A particle in a polyiamond of 43 triangles

·· ·· ·· ·· ·· ▲A ▼B ▲C ·· ··
·· ·· ▲D ▼E ▲F ▼G ▲H ▼I ▲J ··
▼K ▲L ▼M ▲N ▼O ▲P ▼Q ▲R ▼S ▲T
▲U ▼V ▲W ▼X ▲Y ▼Z ▲a ▼b ▲c ▼d
·· ▲e ▼f ▲g ▼h ▲i ▼j ▲k ▼l ··
·· ▼m ·· ·· ▲n ▼o ▲p ▼q ·· ··

These equilateral triangles of side 1 are joined along their common edges. Bound the lowest eigenvalue λ₁ of the continuum −∇² with hard walls. Is the uncorrected Crouzeix–Raviart level a lower bound?

Bounds are rounded outwards (lower ones down, upper ones up), and the tabulated levels μ are rounded down. Gaps and percentages come from the printed numbers.

The area is 43√3/4, so Faber–Krahn gives λ₁ ≥ 0.9757. Along the three lattice directions, chord lengths ℓ are at most (6, 5, 5) in N, O and X; (5, 5, 5) in P, Y, Z and a; (6, 5, 4) in F. Each chord costs at least π²/ℓ², |∇ψ|² is 2/3 of the three squared derivatives' sum, and no triangle, listed or not, has a smaller Σ1/ℓ² than the first, so λ₁ ≥ (2π²/3)(1/36 + 1/25 + 1/25) ≥ 0.7091.

Crouzeix–Raviart functions are linear on each triangle and match only at edge midpoints. Their lowest level μ obeys μu = 16u − 4s, where s sums u over the other edges of an edge's two triangles. By Collatz–Wielandt, the largest s/u for any positive u on the 54 inner edges bounds μ from below:

edge | u | s | s/u ≤
AB | 12 | 32 + 10 = 42 | 3.500
AG | 32 | 12 + 52 + 55 = 119 | 3.719
BC | 10 | 12 + 23 = 35 | 3.500
CI | 23 | 10 + 48 + 27 = 85 | 3.696
DE | 19 | 33 + 38 = 71 | 3.737
DM | 33 | 19 + 40 + 63 = 122 | 3.697
EF | 38 | 19 + 52 + 70 = 141 | 3.711
FG | 52 | 32 + 38 + 70 + 55 = 195 | 3.750
FO | 70 | 38 + 52 + 81 + 91 = 262 | 3.743
GH | 55 | 32 + 52 + 48 + 73 = 205 | 3.728
HI | 48 | 23 + 55 + 73 + 27 = 178 | 3.709
HQ | 73 | 55 + 48 + 91 + 78 = 272 | 3.727
IJ | 27 | 23 + 48 + 30 = 101 | 3.741
JS | 30 | 27 + 56 + 27 = 110 | 3.667
KL | 20 | 40 + 34 = 74 | 3.700
LM | 40 | 33 + 20 + 34 + 63 = 150 | 3.750
LV | 34 | 20 + 40 + 21 + 44 = 125 | 3.677
MN | 63 | 33 + 40 + 81 + 79 = 233 | 3.699
NO | 81 | 70 + 63 + 79 + 91 = 303 | 3.741
NX | 79 | 63 + 81 + 67 + 85 = 296 | 3.747
OP | 91 | 70 + 81 + 91 + 99 = 341 | 3.748
PQ | 91 | 73 + 91 + 99 + 78 = 341 | 3.748
PZ | 99 | 91 + 91 + 95 + 94 = 371 | 3.748
QR | 78 | 73 + 91 + 56 + 72 = 292 | 3.744
RS | 56 | 30 + 78 + 72 + 27 = 207 | 3.697
Rb | 72 | 78 + 56 + 80 + 56 = 270 | 3.750
ST | 27 | 30 + 56 + 15 = 101 | 3.741
Td | 15 | 27 + 27 = 54 | 3.600
UV | 21 | 34 + 44 = 78 | 3.715
VW | 44 | 34 + 21 + 67 + 43 = 165 | 3.750
WX | 67 | 79 + 44 + 43 + 85 = 251 | 3.747
Wf | 43 | 44 + 67 + 21 + 29 = 161 | 3.745
XY | 85 | 79 + 67 + 95 + 76 = 317 | 3.730
YZ | 95 | 99 + 85 + 76 + 94 = 354 | 3.727
Yh | 76 | 85 + 95 + 44 + 60 = 284 | 3.737
Za | 94 | 99 + 95 + 80 + 77 = 351 | 3.735
ab | 80 | 72 + 94 + 77 + 56 = 299 | 3.738
aj | 77 | 94 + 80 + 62 + 52 = 288 | 3.741
bc | 56 | 72 + 80 + 27 + 30 = 209 | 3.733
cd | 27 | 15 + 56 + 30 = 101 | 3.741
cl | 30 | 56 + 27 + 29 = 112 | 3.734
ef | 21 | 43 + 6 + 29 = 78 | 3.715
em | 6 | 21 | 3.500
fg | 29 | 43 + 21 + 44 = 108 | 3.725
gh | 44 | 76 + 29 + 60 = 165 | 3.750
hi | 60 | 76 + 44 + 62 + 43 = 225 | 3.750
ij | 62 | 77 + 60 + 43 + 52 = 232 | 3.742
io | 43 | 60 + 62 + 17 + 20 = 159 | 3.698
jk | 52 | 77 + 62 + 29 + 25 = 193 | 3.712
kl | 29 | 30 + 52 + 25 = 107 | 3.690
kq | 25 | 52 + 29 + 12 = 93 | 3.720
no | 17 | 43 + 20 = 63 | 3.706
op | 20 | 43 + 17 + 12 = 72 | 3.600
pq | 12 | 25 + 20 = 45 | 3.750

So μ ≥ 16 − 4×15/4 = 1, from FG, LM, Rb, VW, gh, hi and pq. Liu's bound 1/λ₁ ≤ 1/μ + (0.1893h)² allows for what such functions miss on triangles of side h. With h = 1 it gives λ₁ ≥ 0.9654. From above, take a continuous piecewise linear ψ with these values on the lattice with h = 1/2, where dots lie on the wall:

                         ·   ·   ·
                       ·   2   2   ·
             ·   ·   ·   5   6   4   ·
           ·   4   7   9  11  10   6   ·
 ·   ·   ·   6  10  13  15  15  12   6   ·
   ·   2   6  11  15  18  19  16  12   6   ·
     ·   5  10  15  18  20  19  15  10   4   ·
   ·   2   6  11  16  18  19  16  12   6   ·
 ·   ·   ·   6  10  14  16  15  12   6   ·
       ·   2   5   7  10  11  10   6   ·
     ·   0   ·   ·   ·   6   7   4   ·
       ·   ·       ·   2   3   3   ·
         ·       ·   ·   ·   ·   ·

With Σψ² = 7795 and Σψψ′ = 21656 over neighbouring pairs, λ₁ ≤ 32(23385 − 21656)/(23385 + 21656) ≤ 1.229. On finer meshes, the same two methods give:

h | edges | μ | lower | upper | gap/upper | time
1/2 | 237 | 1.125 | 1.113 | 1.217 | 8.5% | 20 ms
1/4 | 990 | 1.1485 | 1.1455 | 1.1815 | 3.0% | 40 ms
1/8 | 4044 | 1.1574 | 1.1566 | 1.1699 | 1.1% | 0.1 s
1/16 | 16344 | 1.1608888 | 1.16070 | 1.16576 | 0.43% | 1.9 s (also bounding λ₂ to λ₅)

Given λ₂ ≥ 2.75 from the last mesh, Lehmann–Goerisch with 3197 quartic functions narrows this to 1.163201 ≤ λ₁ ≤ 1.163220.

At h = 1, μ ≈ 1.064. With λ₁ ≈ 1.16321, and from h = 1 to 1/16, μ/λ₁ − 1 is −8.5%, −3.3%, −1.3%, −0.50% and −0.20%. So μ isn't seen to exceed λ₁ on these meshes, though only Liu's term guarantees a bound. That term accounts for 24% of the slack at h = 1/2 and 7.5% at 1/16.